Moment hierarchy for a Kitaev–Γ-type model on the hyperhoneycomb lattice, K = (1, 1), Γ = −0.3

Spins 1/2 with Pauli matrices σ = (X, Y, Z) sit on the infinite hyperhoneycomb lattice (the three-coordinated net (10,3)-b). Its 3D cell has four sites (A1 to A4), and A4(1,0,−1) is A4 shifted by (1,0,−1) cells. Each cell's six bonds form two symmetry classes:
class 1, K₁ = 1: x-bonds A1–A4, A2–A3 (making dimers)
class 2, K₂ = 1: y-bonds A1–A2, A3–A4(1,0,−1); z-bonds A1–A2(0,1,0), A3–A4(0,0,−1) (making chains)
H = Σ K σᵞᵢσᵞⱼ + Γ Σ (σᵅᵢσᵝⱼ + σᵝᵢσᵅⱼ) counts each bond once, with Γ = −0.3. Here γ is the bond's own axis, and α and β are the other two. Bound the ground-state energy per site, e.

Bounds and proved ranges are rounded outwards (lower ends down, upper ends up). Gaps and percentages come from the printed numbers.

Let k₁, k₂ be the means of ⟨σᵞσᵞ⟩ over each class and g₁, g₂ those of ⟨σᵅσᵝ + σᵝσᵅ⟩ over each class. Then e = 0.5 k₁ + k₂ − 0.15 g₁ − 0.3 g₂. A symmetry that permutes the bonds' axes permutes X, Y and Z with them, by a rotation that includes time reversal if the permutation is odd. Squares give a first bound. Products are symmetrized, so that anticommuting strings cancel, and a string outside H is bounded by ±1.
Call A1 site 0 and A4, A2, A2(0,1,0) sites 1 to 3, with T₁ = X₀X₁, T₂ = Y₀Y₂+Z₀Z₃, T₃ = Y₀Z₁+Z₀Y₁ and T₄ = X₀Z₂+X₀Y₃+Y₀X₃+Z₀X₂. For V = 2.1 + T₁ + T₂ − 0.2 T₃ − 0.2 T₄,
  0 ≤ V² = 4.41 + 4.2 T₁ + 4.2 T₂ − 0.84 T₃ − 0.84 T₄ + T₁² + 2T₁T₂ − 0.4 T₁T₃ − 0.4 T₁T₄ + T₂² − 0.4 T₂T₃ − 0.4 T₂T₄ + 0.04 T₃² + 0.08 T₃T₄ + 0.04 T₄².
On average T₁ = k₁, T₂ = 2k₂, T₃ = g₁, T₄ = 2g₂, T₁² = 1, T₁T₂ = 0, T₁T₃ = g₁, T₁T₄ ≥ −2, T₂² = 2, T₂T₃ ≥ −2, T₂T₄ ≥ −2 + 2g₂, T₃² = 2 + 2k₁, T₃T₄ ≤ 2 and T₄² ≤ 6 + 4k₂, so 4.28 k₁ + 8.56 k₂ − 1.24 g₁ − 2.48 g₂ ≥ −10.29.
Multiplying by 0.1168 gives e ≥ −1.20188 + R, with the remainder R = 0.0001 k₁ + 0.0002 k₂ − 0.00517 g₁ − 0.01034 g₂ (rounded away from zero). Since k₁ ≥ −1, k₂ ≥ −1, g₁ ≤ 2 and g₂ ≤ 2, R ≥ −0.03132. So e ≥ −1.2332.

Any state bounds e from above. These repeat a unit along the given cell vectors, perhaps with commuting or disjoint gates on top, so that interval arithmetic can evaluate them on the infinite lattice.
optimized unit | repeated by | e ≤
twelve unentangled spins | (1,2,0) (1,−1,0) (0,1,−1) | −0.7604
twelve spins with 18 commuting gates exp(−iθSᶻSᶻ), one a bond, in local axes | (1,2,0) (1,−1,0) (0,1,−1) | −0.8471
one 12-site cluster | (1,2,−1) (1,0,0) (0,1,1) | −0.8346
one 16-site cluster joined by two 4-site, two 3-site and one 2-site gate | (2,0,0) (1,1,−1) (0,2,0) | −0.8607

The matrix ⟨P†Q⟩ over any list of operators is positive semidefinite in every state. A ground state averaged over symmetries keeps its energy, so entries can be equated under translations and 8 point operations, and many vanish or coincide by spin symmetries and time reversal. Optimizing over the remaining entries, or moments, is a semidefinite program, whose dual certificate is verified in interval arithmetic. The list is centred on A1, with 1 included, and reach is the sum of an operator's sites' distances from the centre, in bonds. For example, with A1, A4, A2, A2(0,1,0) as sites 0 to 3, the matrix's real part includes
P \ Q | X₀ | X₁ | Y₃ | iZ₀Y₂ | iZ₀Z₁
X₀ | 1 | k₁ | (1/2)g₂ | k₂ | (1/2)g₁
X₁ | k₁ | 1 | ⟨X₁Y₃⟩ | 0 | (1/2)g₁
Y₃ | (1/2)g₂ | ⟨X₁Y₃⟩ | 1 | 0 | 0
iZ₀Y₂ | k₂ | 0 | 0 | 1 | ⟨Z₁Y₂⟩
iZ₀Z₁ | (1/2)g₁ | (1/2)g₁ | 0 | ⟨Z₁Y₂⟩ | 1

rung | operators added (how many) | moments | e ≥ | relative gap to −0.8607 | uncertified k₁, k₂, g₁, g₂ | seconds
1 | X, Y, Z to reach 1 (12); H's own bond strings to reach 1 (9) | 9 | −1.0255 | 19% | −0.57, −0.57, 0.37, 0.37 | <0.1
2 | X, Y, Z to reach 3 (66); H's own bond strings to reach 3 (27) | 211 | −1.0255 | 19% | −0.57, −0.57, 0.37, 0.37 | <0.1
3 | other Pauli strings on bonds to reach 3 (54) | 327 | −0.9582 | 11% | −0.53, −0.53, 0.36, 0.37 | <0.1
4 | products of spins two steps apart to reach 2 (81) | 716 | −0.9358 | 8.7% | −0.53, −0.52, 0.31, 0.33 | 0.2
5 | three-spin products to reach 3 (243) | 1346 | −0.9216 | 7.1% | −0.51, −0.50, 0.36, 0.37 | 0.9
6 | X, Y, Z to reach 4 (138); H's own bond strings to reach 7 (135); other Pauli strings on bonds to reach 7 (270) | 6932 | −0.9129 | 6.1% | −0.51, −0.50, 0.34, 0.36 | 45
Three-spin products live on connected triples.

Starting from rung 5's −0.9216, each group of operators is either dropped or extended by one shell, and the extensions' gains were used to choose rung 6:
operators | e ≥ if dropped | next reach (how many) | moments | e ≥ if extended
X, Y, Z | −0.9242 | 4 (138) | 2653 | −0.9188
H's own bond strings | −0.9216 | 5 (63) | 1943 | −0.9208
other Pauli strings on bonds | −0.9239 | 5 (126) | 2129 | −0.9169
products of spins two steps apart | −0.9242 | not run | – | –
three-spin products | −0.9358 | 5 (324) | 3132 | −0.9208
Dropping three-spin products costs most, 0.0142 or 23% of that rung's gap. Of the extensions that were run, that of other Pauli strings on bonds gains most, 0.0047 or 7.7% of that rung's gap. Adding other Pauli strings on bonds gained 0.0673 at first, but only 0.0023 of that is lost by dropping them now.

Rung 6 raises the −1.2332 worked out above to −0.9129, with a separate certificate that isn't printed. So −0.9129 ≤ e ≤ −0.8607, which is 0.1003 to 0.1525 below the unentangled state's −0.7604. Diagonalizing 16 sites with periods (1,1,1) (1,1,−1) (1,−1,0) gives an uncertified −0.8778. Minimizing and maximizing a mean under rung 5 and e ≤ −0.8607 bounds it too.
symmetry-averaged mean | rung 6, uncertified | best trial state | proved range
k₁ | −0.507 | −0.505 | −0.778 to −0.133
k₂ | −0.502 | −0.451 | −0.636 to −0.300
g₁ | 0.338 | 0.331 | not run
g₂ | 0.356 | 0.359 | 0.004 to 0.629

At other values of Γ, rung 5 and a state with commuting gates, its repeating unit and angles chosen afresh for each row, give these bounds, beside the rung's uncertified means:
Γ | e ≥ | e ≤ | relative gap | k₁ | k₂ | g₁ | g₂
−0.9 | −1.3609 | −1.3055 | 4.2% | −0.42 | −0.36 | 0.53 | 0.61
−0.7 | −1.1948 | −1.1346 | 5.3% | −0.45 | −0.42 | 0.49 | 0.54
−0.5 | −1.0473 | −0.9795 | 6.9% | −0.48 | −0.46 | 0.44 | 0.47
−0.1 | −0.8351 | −0.7476 | 12% | −0.54 | −0.54 | 0.18 | 0.18
0.1 | −0.8351 | −0.7478 | 12% | −0.54 | −0.54 | −0.18 | −0.18
0.5 | −1.0566 | −1.0305 | 2.5% | −0.46 | −0.46 | −0.50 | −0.50